One biased qubit and two modes with transverse coupling

With Pauli matrices X, Y, Z and untruncated oscillators a and b, in units of a's quantum,
H = 0.25(X + Z) + a†a + 2b†b + X(a + a†) + 0.8X(b + b†).
Bound the ground energy E from below, by sums of squares and by constraints on the ground state's moments.

Bounds are rounded outwards (lower ones down, upper ones up). Gaps and percentages come from the printed numbers, unless stated otherwise.

H is real. A Ritz state with up to 12 quanta gives E ≤ −1.5845305, which is S ≈ 1.23 below the uncoupled level at −0.354. Dropping the squares A†A with A = X + a and 2A†A with A = 0.4X + b leaves −1.32 + 0.25(X + Z), so E ≥ −1.6736, a gap of 0.072 S.

Any other squares A†A may be dropped too, if what remains acts on the qubit alone. Letting A combine a, a†, b, b† and qubit operators of the same symmetry gives −1.5985, closing 84% of that gap. Further terms in A, the best pair first, with the runners-up in brackets:
Za and Za†: −1.5937, 90% closed (in their place, the pair with Xa would reach about −1.5955 and that with Zb −1.5974).
iYa and iYa†: −1.5864, 98% closed (in their place, the pair with Xa would reach about −1.5887 and that with Xb −1.5915).

Pruned and rounded, such a certificate is H = R + Σ Qᵢⱼvᵢ†vⱼ, with Q positive semidefinite and given by its lower triangle:
v = (X, iY, Z, a, a†, b, b†),
Q = [1.33; −0.125, 0.144; −0.027, 0.125, 0.116; 0.979, −0.04, 0.036, 0.988; 0.021, −0.04, −0.036, 0, 0.012; 0.788, −0.019, 0.017, −0.005, −0.002, 1.996; 0.012, −0.019, −0.017, 0.002, 0.005, 0, 0.004].
Expanding reproduces H's terms with oscillators, here up to adjoints:
Xa: 0.979 + 0.021 = 1
Xb: 0.788 + 0.012 = 0.8
a†a: 0.988 + 0.012 = 1
b†b: 1.996 + 0.004 = 2
iYa: 0.04 − 0.04 = 0
Za: 0.036 − 0.036 = 0
iYb: 0.019 − 0.019 = 0
Zb: 0.017 − 0.017 = 0
ab: 0.002 − 0.002 = 0
b†a: −0.005 + 0.005 = 0
What remains is R = −1.606, so E ≥ −1.606. This short version closes 76% of the first gap.

Allowing every A that is linear in the oscillators is the same as minimizing ⟨H⟩ over moments of degree 2 with all ⟨A†A⟩ ≥ 0, and gives −1.5859. An eigenstate also has ⟨[H, O]⟩ = 0, which that optimum violates. Of the most violated cases, these four gain most, with shares from unrounded bounds:
[H, Za] = −iY − 0.5iYa − Za − 2i(Ya² + Ya†a) − 1.6i(Yab + Yb†a) has the mean 0.046. Imposed alone, it closes 18% of what is left.
[H, iYa] = −Z + 0.5(Xa − Za) − iYa − 2(Za² + Za†a) − 1.6(Zab + Zb†a) has the mean 0.046. Imposed alone, it closes 4.2% of what is left.
[H, Zb] = −0.8iY − 0.5iYb − 2Zb − 2i(Yab + Ya†b) − 1.6i(Yb² + Yb†b) has the mean 0.020. Imposed alone, it closes 3.7% of what is left.
[H, iYb] = −0.8Z + 0.5(Xb − Zb) − 2iYb − 2(Zab + Za†b) − 1.6(Zb² + Zb†b) has the mean 0.020. Imposed alone, it closes 2.2% of what is left.
A ground state has ⟨O†[H, O]⟩ ≥ 0 as well, since O cannot lower its energy. The cases that limit the fourth moments are
O = a²: ⟨2Xa†²a + 2a†²a²⟩ ≤ 0.
O = ab: ⟨0.8Xa†b†a + Xa†b†b + 3a†b†ab⟩ ≤ 0.
O = b²: ⟨1.6Xb†²b + 4b†²b²⟩ ≤ 0.

In the table O runs over the products whose commutator fits the degree, and ⟨Oᵢ†[H, Oⱼ]⟩ is a positive matrix.
constraints | moments | lower bound | gap/S | time
degree 2: squares | 32 | −1.5859 | 0.0011 | 10 ms
and [H, O] | 32 | −1.58470 | 1.4e-4 | 20 ms
and O†[H, O] | 32 | −1.58470 | 1.4e-4 | 30 ms
degree 4: squares alone | 145 | −1.5859 | 0.0011 | 70 ms
and O†[H, O] for O = a², ab, b² | 145 | −1.58475 | 1.8e-4 | 60 ms
and [H, O] | 145 | −1.584555 | 2.0e-5 | 80 ms
and O†[H, O] | 145 | −1.5845317* | 9.8e-7 | 0.2 s
*Proved, but the solver was too inaccurate to tell whether these constraints give more.
Squares of degree 4 alone gain nothing, as their quartic terms cannot cancel. The solver's residuals are bounded with the ground state's ‖aᵏψ‖ ≤ 1 and ‖bᵏψ‖ ≤ 0.4ᵏ, which follow from taking those powers for O. Maximizing ⟨H⟩ under the last row's constraints gives E ≤ −1.5845275 with no trial state.

With ⟨H⟩ held below the Ritz bound, the sixth row encloses these moments of the equal mixture of ground states:
moment | first row's optimum (uncertified) | proved
⟨X⟩ | −0.976 | [−0.9883, −0.9874]
⟨Z⟩ | −0.126 | [−0.1164, −0.1157]
⟨Xa⟩ | −0.985 | [−0.9859, −0.9855]
⟨Xb⟩ | −0.396 | [−0.3957, −0.3956]
⟨a²⟩ | 0.985 | [0.9855, 0.9859]
⟨a†a⟩ | 0.978 | [0.9806, 0.9813]
⟨b†b⟩ | 0.157 | [0.1574, 0.1576]